Counting the bound states of a double Gaussian well

In the continuum in three dimensions, H = −∇² + V(r) (ħ = 1, mass ½), with V(r) = −50e^(−r²) + 20e^(−4r²). For E = 0, −9 and −18, limit the number N(ℓ) of levels below E with angular momentum ℓ, and the total Σ(2ℓ + 1)N(ℓ).

Limits and their constants are rounded outwards to the digits shown (lower ones down, upper ones up), before being turned into whole counts. The tables' limits and the percentages come from the printed numbers.

In t = ln r, N(ℓ) counts the levels of −d²/dt² − q below −λ², where λ = ℓ + ½ and q = r²(E − V). At E = 0, q = 50r²e^(−r²) − 20r²e^(−4r²), which peaks at r ≈ 1.0. As q ≤ 18.06 ≤ 4.5², only ℓ ≤ 3 can count (Hardy). Each nodal interval needs its own share of ∫q₊^p dt, where q₊ = max(q, 0) (Bargmann for p = 1, otherwise Glaser–Martin–Grosse–Thirring):
∫q₊ dt = 45/2 = 22.5, times 1/2, gives N ≤ 11.25/λ
∫q₊² dt = 2205/8 ≈ 275.63, times 3/16, gives N ≤ 51.68/λ³
∫q₊⁴ dt ≈ 62387, times 945/8192, gives N ≤ 7197/λ⁷
Solvable wells in t, with y ∝ r^b, give both limits. Morse's c + A(2y − y²) has ⌈(√A − √(λ² − c))/|b| − ½⌉ levels. Pöschl and Teller's c + Ay/(1 + y)² has ⌈(√(A + b²/4) − 2√(λ² − c))/b − ½⌉ levels. A negative count means none. Interval arithmetic proves:
(a) Aimed at ℓ = 2, y = (r/0.97)^(3/2) allows q ≥ −39.17 + 224y/(1 + y)², so N ≥ ⌈9.490 − 4√(λ² + 39.17)/3⌉.
(b) Aimed at ℓ = 0, y = (r/1.2)^(3/2) allows q ≥ −0.85 + 15(2y − y²), so N ≥ ⌈2.081 − 2√(λ² + 0.85)/3⌉.
(c) Aimed at ℓ = 2, y = r³ allows q ≤ 1.29 + 68y/(1 + y)², so N ≤ ⌈2.294 − 2√(λ² − 1.29)/3⌉ for λ² > 1.29.
(d) Aimed at ℓ = 0, y = (r/0.85)³ allows q ≤ 0.2 + 92y/(1 + y)², so N ≤ ⌈2.737 − 2√(λ² − 0.2)/3⌉.
The table has the three integral limits that depend on λ, which are to be rounded down, and the lettered ones, which are to be rounded up. Then come the range that all the limits prove, and the true N from a validated node count.
ℓ | p=1 | p=2 | p=4 | (a) | (b) | (c) | (d) | proved | N
0 | 22.5 | 414 | 922000 | 1.11 | 1.38 | none | 2.59 | 2–3 | 2
1 | 7.50 | 15.4 | 422 | 0.90 | 0.90 | 1.65 | 1.79 | 1–2 | 2
2 | 4.50 | 3.31 | 11.8 | 0.50 | 0.30 | 0.81 | 1.10 | 1 | 1
3 | 3.22 | 1.21 | 1.12 | −0.08 | −0.34 | 0.09 | 0.43 | 0–1 | 1
The total, 20, is bracketed by 2 + 3 + 5 = 10 and 3 + 6 + 5 + 7 = 21. For ℓ ≤ 3, Bargmann alone allows 84, and all the integrals 65. Numerically, as λ rises from ½, N drops at λ ≈ 1.948 and 3.532. These have Σλ ≈ 5.480 and Σλ³ ≈ 51.454, which are 49% and 99.6% of their Lieb–Thirring limits, 11.25 and 51.68.

At E = −9, q = r²(−9 + 50e^(−r²) − 20e^(−4r²)), which peaks at r ≈ 0.85 and vanishes at 1.31. As q ≤ 10.24 ≤ 3.5², only ℓ ≤ 2 can count. The integrals are about 10.28604, 71.449 and 5211.9, so N ≤ 5.144/λ, 13.40/λ³ and 601.3/λ⁷.
(a) Aimed at ℓ = 0, y = (r/0.88)² allows q ≥ −0.16 + 10(2y − y²), so N ≥ ⌈1.081 − √(λ² + 0.16)/2⌉.
(b) Aimed at ℓ = 2, y = (r/0.81)⁴ allows q ≤ 1.92 + 34.4y/(1 + y)², so N ≤ ⌈1.050 − √(λ² − 1.92)/2⌉ for λ² > 1.92.
(c) Aimed at ℓ = 0, y = (r/0.74)³ allows q ≤ 0.13 + 44y/(1 + y)², so N ≤ ⌈1.767 − 2√(λ² − 0.13)/3⌉.
ℓ | p=1 | p=2 | p=4 | (a) | (b) | (c) | proved | N
0 | 10.3 | 108 | 77000 | 0.76 | none | 1.54 | 1–2 | 1
1 | 3.43 | 3.98 | 35.2 | 0.30 | 0.77 | 0.80 | 1 | 1
2 | 2.06 | 0.86 | 0.99 | −0.19 | 0.01 | 0.12 | 0 | 0
The total, 4, is bracketed by 1 + 3 = 4 and 2 + 3 = 5.

At E = −18, q = 2r²(−9 + 25e^(−r²) − 10e^(−4r²)), which peaks at r ≈ 0.71 and vanishes at 1.00. As q ≤ 4.82 ≤ 2.5², only ℓ ≤ 1 can count. The integrals are about 4.3488, 13.978 and 223.27, so N ≤ 2.175/λ, 2.621/λ³ and 25.76/λ⁷.
(a) Aimed at ℓ = 0, y = (r/0.71)² allows q ≥ −0.27 + 4.6(2y − y²), so N ≥ ⌈0.572 − √(λ² + 0.27)/2⌉.
(b) Aimed at ℓ = 1, y = (r/0.68)⁴ allows q ≤ 0.69 + 16.8y/(1 + y)², so N ≤ ⌈0.641 − √(λ² − 0.69)/2⌉ for λ² > 0.69.
(c) Aimed at ℓ = 0, y = (r/0.58)⁴ allows q ≤ 0.19 + 25.2y/(1 + y)², so N ≤ ⌈0.851 − √(λ² − 0.19)/2⌉.
ℓ | p=1 | p=2 | p=4 | (a) | (b) | (c) | proved | N
0 | 4.35 | 20.97 | 3300 | 0.21 | none | 0.73 | 1 | 1
1 | 1.45 | 0.78 | 1.51 | −0.23 | 0.02 | 0.14 | 0 | 0
The total is exactly 1.